Conditions for an energy difference from 2-RDM bounds: 6 electrons in 6 orbitals of the molecule CC1=C(C)O1 with its C3–C4 bond stretched to 3.70 Å

The molecule C₄H₆O (SMILES CC1=C(C)O1, with its heavy atoms numbered from the left), with its C3–C4 bond stretched from 1.45 to 3.70 Å. Its heavy atoms lie in the xy plane. Bond lengths in Å: C2–C3 1.28; C3–O 1.48. We keep 6 electrons in 6 atom-centred combinations of RHF/6-31G orbitals, and freeze the other 32. They are 1 = sp(C3), 2 = p(O), 3 = sp(C3→C4), 4 = p(C4→C3), 5 = pz(C2), 6 = pz(C3).

H = Σ h_pq E_pq + ½ Σ (pq|rs)(E_pq E_rs − δ_qr E_ps), where E_pq = a_p†a_q + b_p†b_q, and a and b annihilate up and down electrons. Our bounds are for this finite model, defined by these rounded integrals, with h_pq = h_qp, (pq|rs) = (qp|rs) = (rs|pq) and all others zero. Repulsion integrals under 2 were replaced by their mean field. All energies are in millihartree.
h11 = −2176, h22 = −2187, h33 = −2282, h44 = −1091, h55 = −1827, h66 = −2208, h12 = −209, h13 = −127, h14 = −23, h23 = −74, h24 = 20, h34 = −17, h56 = −142
(11|11) = 646, (11|22) = 458, (11|33) = 511, (11|44) = 159, (11|55) = 348, (11|66) = 552, (22|22) = 806, (22|33) = 283, (22|44) = 129, (22|55) = 319, (22|66) = 323, (33|33) = 641, (33|44) = 194, (33|55) = 276, (33|66) = 547, (44|44) = 569, (44|55) = 122, (44|66) = 164, (55|55) = 640, (55|66) = 340, (66|66) = 625
(12|12) = 16, (13|13) = 55, (14|14) = 2, (15|15) = 2, (16|16) = 42, (23|23) = 2, (25|25) = 3, (34|34) = 3, (35|35) = 2, (36|36) = 79, (56|56) = 5
(11|12) = −8, (11|13) = 42, (11|14) = 10, (11|23) = 6, (11|24) = −7, (11|34) = −10, (11|56) = −10, (22|12) = −44, (22|13) = 42, (22|14) = 24, (22|23) = −17, (22|24) = −10, (22|34) = −4, (22|56) = −2, (33|12) = −5, (33|13) = −11, (33|14) = −3, (33|23) = 12, (33|24) = −3, (33|34) = −9, (33|56) = −14, (44|13) = −5, (44|14) = −9, (44|24) = 8, (44|34) = −14, (55|12) = 9, (55|14) = 10, (55|23) = 2, (55|34) = −4, (55|56) = −9, (66|12) = −5, (66|13) = 12, (66|14) = 4, (66|23) = 10, (66|24) = −4, (66|34) = −8, (66|56) = −9
(12|13) = 5, (12|14) = −2, (12|23) = 3, (12|24) = 2, (13|23) = −2, (13|34) = −3, (13|56) = −2, (15|16) = −3, (15|25) = 2, (15|36) = −2, (16|25) = −2, (16|35) = −3, (16|36) = 26, (25|36) = −2, (26|36) = 2, (35|36) = −7, (36|45) = 2, (36|46) = 2

Let Δ be the energy of the lowest triplet with 6 electrons less that of the lowest singlet with 6, which is a spin gap within these orbitals. The difference of two lower bounds only estimates Δ. A rigorous window takes each lower bound against the other state's upper bound, so its width is the sum of the two gaps. Which conditions narrow it? The variational 2-RDM (two-electron reduced density matrix) lower bound, or bootstrap, is a semidefinite program. Its unknowns are the one- and two-body moments (expectation values), and it minimizes ⟨H⟩ under conditions that the true state meets. The moments that it finds, the minimizer, need not be those of any state. They can be taken real, and averaged over spin rotations and the changes of orbitals' signs that leave H unchanged. For an open shell, averaging over rotations makes the program smaller but the bound weaker. We start with the sum rules ⟨N⟩ = 6, ⟨E_pq N⟩ = 6⟨E_pq⟩ and ⟨S²⟩ = 0 for the singlet, or ⟨N⟩ = 6, ⟨E_pq N⟩ = 6⟨E_pq⟩ and ⟨S²⟩ = 2 for the triplet, and with ⟨O†O⟩ ≥ 0 for every O that removes two electrons (the P condition), adds two (Q) or moves one (G). At each step we try further conditions, going on to larger ones, up to a limit, if none gains much. We shortlist them by their results, and from that list keep for both states the cheapest that narrows the window at least two thirds as much as the best. Where a cost differs between the states we give the larger.

For orbital 1, say, α1 = a1†a1, β1 = b1†b1, α1′ = 1 − α1, n1 = E11, m1 = 2 − n1, q1 = n1 − 1, S1 is its spin, and s1 projects on single occupation. Numbers are computed in floating point unless they are called proved. Proved bounds are rounded outwards. Unproved energies and gains can be off by 1 in their last digit, as we round them so that they add up. Working uses the printed numbers, an expectation value given without working uses the unrounded moments, and a 0 may be a small number rounded.

The upper bounds come from trial states. Their main configurations are given as the number of electrons in each orbital, with their weights rounded down.
With 6 electrons, the lowest singlet eigenvector is at −7899.424, with 021111 26.7%, 111111 23.7%, 012111 7.4%, 021102 6.9%, 111120 5.2%, 111102 4.7%.
With 6 electrons, the lowest triplet eigenvector is at −7869.761, with 021111 30.6%, 111111 27.0%, 012111 9.3%, 021102 7.8%, 111120 5.8%, 111102 5.3%.
They put Δ at 29.663.

Step 1. P, Q and G leave gaps of 12.044 and 14.420. So the difference of the two lower bounds has an error of −2.376, and the window on Δ has width 26.464.

We look at the singlet. We show a few of the moments, rounded, in units of 10⁻³. We mostly pick ones that differ a lot from the trial state's, or that a test below depends on.
moment | meaning | trial state | minimizer
q6 | excess electrons in pz(C3) | −9 | −28
S1·S4 | spin correlation of sp(C3) and p(C4→C3) | 0 | 9
S3·S6 | spin correlation of sp(C3→C4) and pz(C3) | 65 | 83
S4·S6 | spin correlation of p(C4→C3) and pz(C3) | −80 | −95
S5·S6 | spin correlation of pz(C2) and pz(C3) | −505 | −516
E31 | an electron from sp(C3) to sp(C3→C4) | 162 | 169
E63² | a pair from sp(C3→C4) to pz(C3) | −12 | −39
Against the trial state, the minimizer changes the terms of H that move no electrons by −14.19. Among the others, it saves most on moving an electron from sp(C3) to sp(C3→C4) (−2.80), then a pair from sp(C3→C4) to pz(C3) (−2.17), then a pair from sp(C3) to sp(C3→C4) (−1.93).

To find the numbered tests, we scan thousands of simple inequalities at the minimizer, and pick a few that it breaks, favouring short ones with a large estimated gain. For contrast, we sometimes add one that it meets.

(1) An odd number of electrons in p(C4→C3), pz(C2) and pz(C3) leaves a net spin. With Y = q4 − q5 − q6 and T = S4 + S5 + S6, Y + 2Tz is odd, so its square is at least 1, and averaging over rotations gives 3Y² + 4T² ≥ 3.
⟨Y²⟩ = ⟨3 − s4 − s5 − s6 − 2 q4q5 − 2 q4q6 + 2 q5q6⟩ = 3000 − 866 − 707 − 705 − 2(−21) − 2(24) + 2(−293) = 130
⟨T²⟩ = ⟨¾ s4 + ¾ s5 + ¾ s6 + 2 S4·S5 + 2 S4·S6 + 2 S5·S6⟩ = ¾(866) + ¾(707) + ¾(705) + 2(72) + 2(−95) + 2(−516) = 630.5
⟨3Y² + 4T² − 3⟩ = 3(130) + 4(630.5) − 3000 = −88, which is impossible. The trial state gives 23.7.

We look at the triplet.
moment | meaning | trial state | minimizer
q6 | excess electrons in pz(C3) | 5 | −21
S3·S4 | spin correlation of sp(C3→C4) and p(C4→C3) | 203 | 141
S4·S5 | spin correlation of p(C4→C3) and pz(C2) | −25 | 18
S5·S6 | spin correlation of pz(C2) and pz(C3) | −503 | −524
E43 | an electron from sp(C3→C4) to p(C4→C3) | 10 | 65
Against the trial state, the minimizer changes the terms of H that move no electrons by −14.97. Among the others, it saves most on moving an electron from sp(C3→C4) to p(C4→C3) (−5.64), then an electron from sp(C3) to sp(C3→C4) (−2.19), then a pair from sp(C3→C4) to pz(C3) (−1.98).

(2) An odd number of electrons in p(C4→C3), pz(C2) and pz(C3) leaves a net spin. With Y = q4 − q5 − q6 and T = S4 − S5 − S6, Y + 2Tz is odd, so 3Y² + 4T² ≥ 3.
⟨Y²⟩ = ⟨3 − s4 − s5 − s6 − 2 q4q5 − 2 q4q6 + 2 q5q6⟩ = 3000 − 980 − 724 − 721 − 2(−5) − 2(8) + 2(−275) = 19
⟨T²⟩ = ⟨¾ s4 + ¾ s5 + ¾ s6 − 2 S4·S5 − 2 S4·S6 + 2 S5·S6⟩ = ¾(980) + ¾(724) + ¾(721) − 2(18) − 2(41) + 2(−524) ≈ 653
⟨3Y² + 4T² − 3⟩ = 3(19) + 4(653) − 3000 = −331, which is impossible. The trial state gives 126.

(3) X = −q5 − q6, or 2 less the electrons in pz(C2) and pz(C3), takes integer values, so X² ≥ X.
⟨X⟩ = ⟨−q5 − q6⟩ = −(−2) − (−21) = 23
⟨X²⟩ = ⟨2 − s5 − s6 + 2 q5q6⟩ = 2000 − 724 − 721 + 2(−275) = 5
⟨½X(X − 1)⟩ = ½(5) − ½(23) = −9, which is impossible. The trial state gives 1.9. Mixing in 9/10.9 ≈ 83% of the trial state would repair it, so alone it can close at most that much of the gap.

(4) The spin of p(O) can couple to sp(C3) only while that holds one electron, and S1·S2 is −¾ in a singlet and ¼ in a triplet. So S1·S2 ≥ −¾ s1.
⟨¾ s1 + S1·S2⟩ = ¾(402) + (−298) = 3.5, so it holds. The trial state gives 13.3.

Erdahl's T1 condition is ⟨O†O + OO†⟩ ≥ 0 for any sum O of products of three annihilators. The three-body terms cancel. T2 is like T1, but for products of a creator followed by two annihilators. T2′ extends T2 by letting each of its two squares add its own single annihilators, on any of the same orbitals, to O. Three sets in braces give the orbitals for each of O's three factors. Doublet or quartet limits O to that spin. We can ask that a few orbitals have a positive reduced density matrix, with only the electron numbers and spins that the other orbitals can complete. Its higher moments are new unknowns, shared with any other condition on those orbitals.
A condition's cost is its number of Lagrange multipliers: one for an equation or inequality, and r(r + 1)/2 for each spin block with r rows, which makes 2034 for P, Q and G. Its gain is the rise in the bound when we add it and solve again.
To search for good orbitals for a type of condition, we estimate the gains of many choices for one state, solve with up to three of the most promising, and list the best for that state. Other candidates may just take the orbitals of a numbered test. In all we solve with 14 conditions, and list 11.
condition | cost | singlet's gain | triplet's gain | error | width
(3) alone | 1 | 0.280 | 0.580 | −2.076 | 25.604
density matrix of {5,6} | 15 | 0.433 | 0.796 | −2.013 | 25.235
(4) for every choice of orbitals | 30 | 0.000 | 0.000 | −2.376 | 26.464
(1) for every choice of orbitals | 60 | 0.509 | 0.000 | −2.885 | 25.955
(2) for every choice of orbitals | 60 | 0.000 | 1.199 | −1.177 | 25.265
T2′ on {1,4}†{5}{6} | 81 | 0.719 | 1.812 | −1.283 | 23.933
density matrix of {4,5,6} | 105 | 1.511 | 2.913 | −0.974 | 22.040
doublet T2 on {1,2,3,4}†{5,6}{5,6} | 136 | 2.266 | 4.066 | −0.576 | 20.132
density matrices of {3,5,6} and {4,5,6} | 210 | 3.629 | 6.313 | +0.308 | 16.522
quartet T1 | 210 | 1.581 | 0.785 | −3.172 | 24.098
doublet T1 on {3,5}{5,6}{1,3,4,6} | 253 | 2.773 | 4.866 | −0.283 | 18.825
We keep the density matrices of {3,5,6} and {4,5,6}, and the gaps become 8.415 and 8.107.

Step 2. The singlet has the larger gap. The unit is now 10⁻⁴.
moment | meaning | trial state | minimizer
q3q4 | excess electrons in sp(C3→C4) times excess electrons in p(C4→C3) | −1295 | −1347
S1·S4 | spin correlation of sp(C3) and p(C4→C3) | −4 | 103
S2·S5 | spin correlation of p(O) and pz(C2) | 116 | 202
E31 | an electron from sp(C3) to sp(C3→C4) | 1616 | 1691
E31E41 | electrons from sp(C3) to sp(C3→C4) and from sp(C3) to p(C4→C3) | −118 | −410

The negative eigenvalues of the whole T1 matrix, over spin orbitals, add up to −2969 in those units, with most weight on products of the orbitals 123 (6%), 126 (6%), 356 (5%) and 124 (5%). Those of T2 add up to −12998, led by 4†35 (2%), 4†12 (2%), 3†24 (2%) and 3†46 (2%).

(5) This tests the amplitude for moving two electrons from sp(C3) and sp(C3→C4) to p(C4→C3) with the T1 operators u = a3a4b4, v = a1a3b3 and w = a1b1a4, writing (u,v) for ⟨u†v + vu†⟩.
(u,u) = ⟨α3α4β4 + α3′α4′β4′⟩ = ⟨½ − ½ s4 + ½ q3q4⟩ = 5000 − ½(8624) + ½(−1347) = 14.5
(v,v) = ⟨α1α3β3 + α1′α3′β3′⟩ = ⟨½ − ½ s3 + ½ q1q3⟩ = 5000 − ½(7393) + ½(−1891) = 358
(w,w) = ⟨α1β1α4 + α1′β1′α4′⟩ = ⟨½ − ½ s1 + ½ q1q4⟩ = 5000 − ½(4044) + ½(638) = 3297
(u,v) = ⟨−a4†b4†b3a1⟩ = ⟨−½ E41E43⟩ = −½(−163) = 81.5
(u,w) = ⟨−a3†b4†b1a1⟩ = ⟨−½ E31E41⟩ = −½(−410) = 205
(v,w) = ⟨−a4†b1†b3a3⟩ = ⟨−½ E13E43⟩ = −½(280) = −140
For O = 16u − 4v − w, (O,O) = 256(14.5) + 16(358) + 3297 − 128(81.5) − 32(205) + 8(−140) = −5375, which is impossible. The trial state gives 3417.

Braces limit O to some orbitals.
We solve with 22 conditions, and list 11.
condition | cost | singlet's gain | triplet's gain | error | width
quartet T1 on {1,2,3,5,6} | 55 | 0.234 | 0.019 | +0.093 | 16.269
doublet T1 on {3}{1,2,4}{1,2,3,4} | 78 | 1.352 | 0.706 | −0.338 | 14.464
density matrix of {1,3,4} | 105 | 0.953 | 0.489 | −0.156 | 15.080
density matrix of {1,2,3} | 105 | 1.222 | 1.063 | +0.149 | 14.237
(5) for every choice of orbitals | 120 | 0.260 | 0.000 | +0.048 | 16.262
T2 on {1,2,3,4}†{5,6}{5,6} | 146 | 0.718 | 0.733 | +0.323 | 15.071
density matrices of {1,2,3} and {1,2,4} | 210 | 1.584 | 1.881 | +0.605 | 13.057
quartet T1 | 210 | 0.718 | 0.138 | −0.272 | 15.666
T1 on {1,2,3,4} | 220 | 2.356 | 1.813 | −0.235 | 12.353
density matrices of {1,2,3}, {1,2,4} and {1,3,4} | 315 | 2.163 | 2.059 | +0.204 | 12.300
T2 on {5,6}†{1,2,3,4}{1,2,3,4} | 606 | 1.904 | 1.533 | −0.063 | 13.085
We keep the density matrices of {1,2,3} and {1,2,4}, and the gaps become 6.831 and 6.226. The window is narrower, but the two errors cancel less well than before.

Step 3. The singlet has the larger gap.
moment | meaning | trial state | minimizer
q3q4 | excess electrons in sp(C3→C4) times excess electrons in p(C4→C3) | −1295 | −1322
S2·S5 | spin correlation of p(O) and pz(C2) | 116 | 198
S2·S6 | spin correlation of p(O) and pz(C3) | −135 | −234
E31 | an electron from sp(C3) to sp(C3→C4) | 1616 | 1666
E43m3 | an electron from sp(C3→C4) to p(C4→C3), times holes in sp(C3→C4) | 1234 | 1186

(6) This tests the amplitude for moving an electron from sp(C3→C4) to p(C4→C3) with the T1 operators u = a3a4b4 and v = a3b3a4.
(u,u) = ⟨α3α4β4 + α3′α4′β4′⟩ = ⟨½ − ½ s4 + ½ q3q4⟩ = 5000 − ½(8653) + ½(−1322) = 12.5
(v,v) = ⟨α3β3α4 + α3′β3′α4′⟩ = ⟨½ − ½ s3 + ½ q3q4⟩ = 5000 − ½(7450) + ½(−1322) = 614
(u,v) = ⟨b4†b3 − b4†b3α3 − b4†b3α4⟩ = ⟨−½ E43n4 + ½ E43m3⟩ = −½(1480) + ½(1186) = −147
For O = 5u + v, (O,O) = 25(12.5) + 614 + 10(−147) = −543.5, which is impossible. The trial state gives 175. So alone it can close at most 543.5/718.5 ≈ 76% of the gap.

(7) X = q3 + q4, the electrons in sp(C3→C4) and p(C4→C3) less 2, takes integer values, so X² ≥ X.
⟨X⟩ = ⟨q3 + q4⟩ = 2325 + (−1042) = 1283
⟨X²⟩ = ⟨2 − s3 − s4 + 2 q3q4⟩ = 20000 − 7450 − 8653 + 2(−1322) = 1253
⟨½X(X − 1)⟩ = ½(1253) − ½(1283) = −15, which is impossible. The trial state gives 19.5. So alone it can close at most 15/34.5 ≈ 43% of the gap.

We solve with 22 conditions, and list 11.
condition | cost | singlet's gain | triplet's gain | error | width
(7) alone | 1 | 0.036 | 0.000 | +0.569 | 13.021
(6) alone | 1 | 0.169 | 0.000 | +0.436 | 12.888
density matrix of {3,4} | 15 | 0.195 | 0.000 | +0.410 | 12.862
doublet T1 on {3,4}{1,2,3}{1,2,4} | 171 | 1.009 | 0.160 | −0.244 | 11.888
quartet T1 | 210 | 0.428 | 0.276 | +0.453 | 12.353
density matrices of {1,2,5}, {1,3,4} and {2,3,4} | 315 | 0.722 | 0.420 | +0.303 | 11.915
T2′ on {1,2,3,4}†{5,6}{5,6} | 416 | 0.628 | 0.658 | +0.635 | 11.771
T2′ on {5,6}†{1,2,3}{1,2,3} | 427 | 0.273 | 1.164 | +1.496 | 11.620
T1 on {1,2,3,5,6} | 875 | 1.682 | 2.637 | +1.560 | 8.738
T2 on {1,2,3,4,5,6}†{5,6}{1,5,6} | 1347 | 0.839 | 0.804 | +0.570 | 11.414
T1 on {3,5,6}{2,3,5,6}{1,2,4,5,6} | 1411 | 2.392 | 2.577 | +0.790 | 8.088
We keep T1 on {1,2,3,5,6}, and the gaps become 5.149 and 3.589. The window is narrower, but the two errors cancel less well than before.

Step 4. The singlet has the larger gap.
moment | meaning | trial state | minimizer
q3q4 | excess electrons in sp(C3→C4) times excess electrons in p(C4→C3) | −1295 | −1346
S2·S5 | spin correlation of p(O) and pz(C2) | 116 | 196
S2·S6 | spin correlation of p(O) and pz(C3) | −135 | −215
E31 | an electron from sp(C3) to sp(C3→C4) | 1616 | 1664
E43m3 | an electron from sp(C3→C4) to p(C4→C3), times holes in sp(C3→C4) | 1234 | 1178

(8) This tests the amplitude for moving an electron from sp(C3→C4) to p(C4→C3) with the T1 operators u = a3a4b4, v = b1a3a4 and w = a3b3a4.
(u,u) = ⟨α3α4β4 + α3′α4′β4′⟩ = ⟨½ − ½ s4 + ½ q3q4⟩ = 18
(v,v) = ⟨β1α3α4 + β1′α3′α4′⟩ = ⟨¼ + ¼ q1q3 + ¼ q1q4 + ¼ q3q4 − ⅓ S1·S3 − ⅓ S1·S4 + ⅓ S3·S4⟩ = 110
(w,w) = ⟨α3β3α4 + α3′β3′α4′⟩ = ⟨½ − ½ s3 + ½ q3q4⟩ = 618
(u,v) = ⟨−b4†b1 + b4†b1α3 + b4†b1α4⟩ = ⟨−⅙ E41 + ½ E41n4 + ⅓ E41q3 + ⅙ E31E43⟩ = 52
(u,w) = ⟨b4†b3 − b4†b3α3 − b4†b3α4⟩ = ⟨−½ E43n4 + ½ E43m3⟩ = −158
(v,w) = ⟨b3†b1 − b3†b1α3 − b3†b1α4⟩ = ⟨⅙ E31 − ½ E31n3 − ⅓ E31q4 − ⅙ E41E34⟩ = −28
For O = 4u − v + w, (O,O) = 16(18) + 110 + 618 − 8(52) + 8(−158) − 2(−28) = −608, which is impossible. The trial state gives 309.

We solve with 18 conditions, and list 11.
condition | cost | singlet's gain | triplet's gain | error | width
density matrix of {1,3,4} | 105 | 0.597 | 0.187 | +1.150 | 7.954
(8) for every choice of orbitals | 120 | 0.176 | 0.000 | +1.384 | 8.562
density matrices of {1,3,4}, {2,3,4} and {3,4,5} | 315 | 0.896 | 0.244 | +0.908 | 7.598
T2′ on {1,2,3,4}†{5,6}{5,6} | 416 | 0.371 | 0.101 | +1.290 | 8.266
density matrix of {1,2,3,4} | 860 | 1.693 | 0.466 | +0.333 | 6.579
doublet T2 on {1,2,3,4,5,6}†{3,4}{2,3,4} | 1176 | 0.710 | 0.154 | +1.004 | 7.874
doublet T1 on {1,2,3}{3,4,5}{2,3,4,5,6} | 1275 | 1.274 | 0.243 | +0.529 | 7.221
doublet T1 on {2,3,5}{1,2,4,5}{1,3,4,5,6} | 1711 | 1.619 | 0.664 | +0.605 | 6.455
doublet T1 | 2485 | 2.422 | 1.030 | +0.168 | 5.286
all of T1 | 2695 | 2.425 | 1.033 | +0.168 | 5.280
T2′ on {1,3,4,5,6}†{3,4}{1,2,4,6} | 4458 | 1.405 | 0.211 | +0.366 | 7.122
We keep doublet T1, and the gaps become 2.727 and 2.559.

Step 5. The singlet has the larger gap.
moment | meaning | trial state | minimizer
S1·S4 | spin correlation of sp(C3) and p(C4→C3) | −4 | 24
S2·S5 | spin correlation of p(O) and pz(C2) | 116 | 165
S2·S6 | spin correlation of p(O) and pz(C3) | −135 | −186
E31 | an electron from sp(C3) to sp(C3→C4) | 1616 | 1665
E32 | an electron from p(O) to sp(C3→C4) | 2499 | 2523

We solve with 13 conditions, and list 9.
condition | cost | singlet's gain | triplet's gain | error | width
quartet T1 | 210 | 0.003 | 0.003 | +0.168 | 5.280
density matrices of {1,2,5}, {1,2,6}, {1,3,4} and {1,3,5} | 420 | 0.010 | 0.054 | +0.212 | 5.222
density matrix of {1,3,5,6} | 860 | 0.626 | 0.511 | +0.053 | 4.149
doublet T2 on {1,2,3,4} | 2080 | 0.016 | 0.001 | +0.153 | 5.269
all of T1 | 2695 | 0.003 | 0.003 | +0.168 | 5.280
T2′ on {1,2,3,5,6}†{1,3,6}{1,2,3,6} | 4120 | 0.657 | 0.529 | +0.040 | 4.100
T2 on {1,2,5,6}†{1,2,5}{1,2,3,5,6} | 4236 | 0.065 | 0.122 | +0.225 | 5.099
doublet T2 on {1,2,3,4,5,6}†{1,2,3,6}{1,2,3,4,6} | 10440 | 0.475 | 0.164 | −0.143 | 4.647
T2′ on {1,2,3,4,5,6}†{2,4,6}{1,2,3,4,6} | 11076 | 1.327 | 0.875 | −0.284 | 3.084
We keep T2′ on {1,2,3,4,5,6}†{2,4,6}{1,2,3,4,6}, and the gaps become 1.400 and 1.684. The window is narrower, but the two errors cancel less well than before.

For comparison, P, Q and G would leave 2.806 and 2.849 with all of T1 at a cost of 2695, or 0.467 and 0.726 with all of T2′ at a cost of 30201.

For the member of the multiplet with Sz = S, which S₊ annihilates, instead of the average over rotations, P, Q and G alone would cost 5772 and leave an energy gap of 3.115 for the triplet.

For the conditions that we kept, the Lagrange multipliers write H as a constant plus terms with nonnegative expectation values (a sum-of-squares certificate, too long to print). Rounding them and the trial states, checking in exact arithmetic and rounding the result outwards proves −7900.825 ≤ E(singlet) ≤ −7899.423 and −7871.446 ≤ E(triplet) ≤ −7869.760.
So 27.977 ≤ Δ ≤ 31.065.